Three-spin clusters in a Heisenberg magnet on a tree of five sites

Site i has spin sᵢ and spin vector Sᵢ (ħ = 1). Enclose the lowest eigenvalue E₀ of
  (a) H = 4S₁·S₂ + 4S₂·S₃ + 4S₂·S₄ + S₄·S₅, with all spins 1/2
  (b) H = 2S₁·S₂ + 2S₂·S₃ + S₂·S₄ + 2S₄·S₅, with all spins 1/2

Bounds are rounded outwards (lower ones down, upper ones up). Percentages come from the rounded numbers as printed.

(a) Giving each term its own lowest eigenvalue, E₀ ≥ −39/4. On the doublets of three spins ½, the swaps 2Sᵢ·Sⱼ + ½ act as reflections in mirrors 60° apart. So a cluster with couplings u, v, w has the levels −(u + v + w)/4 ± R/2, with R² = u² + v² + w² − uv − uw − vw, and a quartet at (u + v + w)/4. Split H into these parts:
  (5/2)S₁·S₂ + (5/2)S₂·S₃ has R² = 25/4 + 25/4 − 25/4 = 25/4, minimum −5/2
  (3/2)S₁·S₂ + (3/2)S₂·S₄ has R² = 9/4 + 9/4 − 9/4 = 9/4, minimum −3/2
  (3/2)S₂·S₃ + (3/2)S₂·S₄ has R² = 9/4, minimum −3/2
  S₂·S₄ + S₄·S₅ has R² = 1 + 1 − 1 = 1, minimum −1
The shared terms add up: 5/2 + 3/2 = 4 for S₁·S₂, S₂·S₃; 3/2 + 3/2 + 1 = 4 for S₂·S₄. So E₀ ≥ −13/2 = −6.5.

For an upper bound, take −3a − 5b + 5c + 4d, where a = (1,2)(3,4), b = (1,2)(4,5), c = (2,3)(4,5), d = (1,5)(2,4) are products of singlets (↑↓ − ↓↑)/√2, with the free spin up. Between two of them, Sᵢ·Sⱼ is −3/4 or 3/4 times the overlap if their bonds link i to j in an odd or even number of steps, and otherwise 0. So
  ⟨a|H|a⟩ = (3/4)(−4) = −3
  ⟨a|b⟩ = −1/2, ⟨a|H|b⟩ = (−3/8)(−4 − 1) = 15/8
  ⟨a|c⟩ = 1/4, ⟨a|H|c⟩ = (3/16)(−4 − 4 + 4 − 1) = −15/16
  ⟨a|d⟩ = 1/4, ⟨a|H|d⟩ = (3/16)(−4 + 4 − 4 − 1) = −15/16
  ⟨b|H|b⟩ = (3/4)(−4 − 1) = −15/4
  ⟨b|c⟩ = −1/2, ⟨b|H|c⟩ = (−3/8)(−4 − 4 − 1) = 27/8
  ⟨b|d⟩ = −1/2, ⟨b|H|d⟩ = (−3/8)(−4 − 4 − 1) = 27/8
  ⟨c|H|c⟩ = (3/4)(−4 − 1) = −15/4
  ⟨c|d⟩ = 1/4, ⟨c|H|d⟩ = (3/16)(−4 − 4 − 4 − 1) = −39/16
  ⟨d|H|d⟩ = (3/4)(−4) = −3
and ⟨H⟩ = [9·(−3) + 30·(15/8) − 30·(−15/16) − 24·(−15/16) + 25·(−15/4) − 50·(27/8) − 40·(27/8) + 25·(−15/4) + 40·(−39/16) + 16·(−3)]/[9 + 30·(−1/2) − 30·(1/4) − 24·(1/4) + 25 − 50·(−1/2) − 40·(−1/2) + 25 + 40·(1/4) + 16] = −4455/812 ≤ −5.4864.

Hence −6.5 ≤ E₀ ≤ −5.4864, a gap of 18% of the trial energy's depth below the spectrum's mean (at 0). Numerically (uncertified) E₀ ≈ −5.4936, so the lower bound has over 99% of the slack.

(b) Term by term, E₀ ≥ −21/4. Split H into these parts:
  2S₁·S₂ + 2S₂·S₃ has R² = 4 + 4 − 4 = 4, minimum −2
  S₂·S₄ + 2S₄·S₅ has R² = 1 + 4 − 2 = 3, minimum −3/4 − √3/2
So E₀ ≥ −11/4 − √3/2 ≥ −3.6161.

For an upper bound, take the state with
  S₁ + S₃ (spin 1) and S₂ coupled to spin 1/2 up, with scalar product −1 and ⟨S₁ᶻ⟩ = ⟨S₃ᶻ⟩ = 1/3, ⟨S₂ᶻ⟩ = −1/6
  the singlet S₄·S₅ = −3/4
In a group of sites at its largest spin p, Sᵢ acts as sᵢ/p times the group's spin, and an inner bond gives sᵢsⱼ. The moments follow from a rule: if spins p and q are coupled to total spin S with Sᶻ = S, the first has the mean z component [S(S+1) + p(p+1) − q(q+1)]/(2S + 2). A bond between separate factors of the state gives ⟨Sᵢᶻ⟩⟨Sⱼᶻ⟩. This gives ⟨H⟩ = 2·(−1/2) + 2·(−1/2) + 2·(−3/4) = −7/2 = −3.5.

Hence −3.6161 ≤ E₀ ≤ −3.5, a gap of 3.3% of the trial energy's depth below the spectrum's mean (at 0). Numerically E₀ ≈ −3.5484, so the lower bound has 58% of the slack.